The hyperfine ground state of an organic radical with 14 nuclei

A spin 1/2, S₁, has H = Σ A S₁·I (model values, MHz) with 4 × ²H (I = 1, A = 6), 3 × ¹³C (I = 1/2, A = 3), 1 × ¹H (I = 1/2, A = −2), 2 × ¹⁴N (I = 1, A = −5) and 4 × ¹⁴N (I = 1, A = −12). Bound the lowest energy E₀.

Bounds are rounded outwards (lower ones down, upper ones up), term by term in the sums for δ. Errors come from the printed bounds.

E₀ is at least the sum of the minima of H's parts, and for spins a ≤ b a dot product lies between −a(b+1) and ab. Nucleus by nucleus, E₀ ≥ −4×6×(1/2)×(1 + 1) − 3×3×(1/2)×(1/2 + 1) − 2×(1/2)×(1/2) − 2×5×(1/2)×1 − 4×12×(1/2)×1 = −60.25.

Call the groups' total spins S₂ to S₆. A star of bonds has no sign problem, so by Perron–Frobenius the ground state has each at its largest size, K = 4×1 = 4 for S₂, 3×1/2 = 3/2 for S₃, 1/2 for S₄, 2×1 = 2 for S₅ and 4×1 = 4 for S₆. Lieb–Mattis gives its total spin, S = |4 + 3/2 − 1/2 − 2 − 4 − 1/2| = 3/2. The collinear state gives E₀ ≤ −(1/2)×(6×4 + 3×3/2 + 2×1/2 + 5×2 + 12×4) = −43.75, and group by group E₀ ≥ −6×(1/2)×(4 + 1) − 3×(1/2)×(3/2 + 1) − 2×(1/2)×(1/2) − 5×(1/2)×2 − 12×(1/2)×4 = −48.25.

Slice the couplings into nested layers, each with one coupling to a sum of spins S(…):
  3 S₁·S₂ ≥ −3×(1/2)×(4 + 1) = −7.5
  3 S₁·S(2,3) ≥ −3×(1/2)×(11/2 + 1) = −9.75
  −2 S₁·S₄ ≥ −2×(1/2)×(1/2) = −0.5
  −5 S₁·S₅ ≥ −5×(1/2)×2 = −5
  −12 S₁·S₆ ≥ −12×(1/2)×4 = −24
So E₀ ≥ −46.75.

The negative couplings give at least −29.5, and the positive ones can be treated better. For spin 1/2 and A > 0 the ground state has every group up and the central spin down, mixed with single flip-flops. Its energy is −ΣAK/2 − δ, where the secular equation reads δ = Σ A²K/(2ΣAK + 2δ − A). Here 2ΣAK = 57 and A²K = 6²×4 = 144, 3²×3/2 = 13.5. The right side falls with δ, so upper and lower bounds alternate, starting from half the largest A:
  δ ≤ 3 gives δ ≥ 144/57 + 13.5/60 ≥ 2.526 + 0.225 = 2.751
  δ ≥ 2.751 gives δ ≤ 144/56.502 + 13.5/59.502 ≤ 2.549 + 0.227 = 2.776
So E₀ ≥ −29.5 − (57/4 + 2.776) = −46.526.

From above, couple spins of sizes a and b to c (a ⊗ b → c), step by step. In a coupled state Sᵢ acts as gᵢS(X) (projection theorem), with g = 1 at first. Joining X to Y adds the energy G times the product S(X)·S(Y), where G = Σ A gᵢgⱼ over the bonds between them:
  Align S(1,4,5,6) to 7: g = 1/14 for spin 1/2, 2/7 for spin 2 and 4/7 for spin 4, inner bonds −2×0.25 − 5×1 − 12×2 = −29.5.
  Align S(2,3) to 11/2: g = 3/11 for spin 3/2 and 8/11 for spin 4.
  S(1,4,5,6) with S(2,3), 7 ⊗ 11/2 → 3/2: product (3.75 − 56 − 35.75)/2 = −44, G = 6×(1/14)×(8/11) + 3×(1/14)×(3/11) = 57/154, energy −114/7.
So E₀ ≤ −29.5 − 114/7 = −641/14, with S = 3/2.

Diagonalizing 562 states certifies −46.066 ≤ E₀ ≤ −46.065 MHz. Measured from the upper end, and relative to the 2.315 that it gains below the collinear state, the errors are 613% for nuclei, 94% for groups, 30% for layers, 20% for δ and 12% for the coupled state. At total Sᶻ = 3/2, ⟨Sᶻ⟩ ≈ 0.304 for S₁, −2.354 for S₂, −0.891 for S₃, 0.407 for S₄, 1.417 for S₅ and 2.616 for S₆, which add up to it apart from rounding.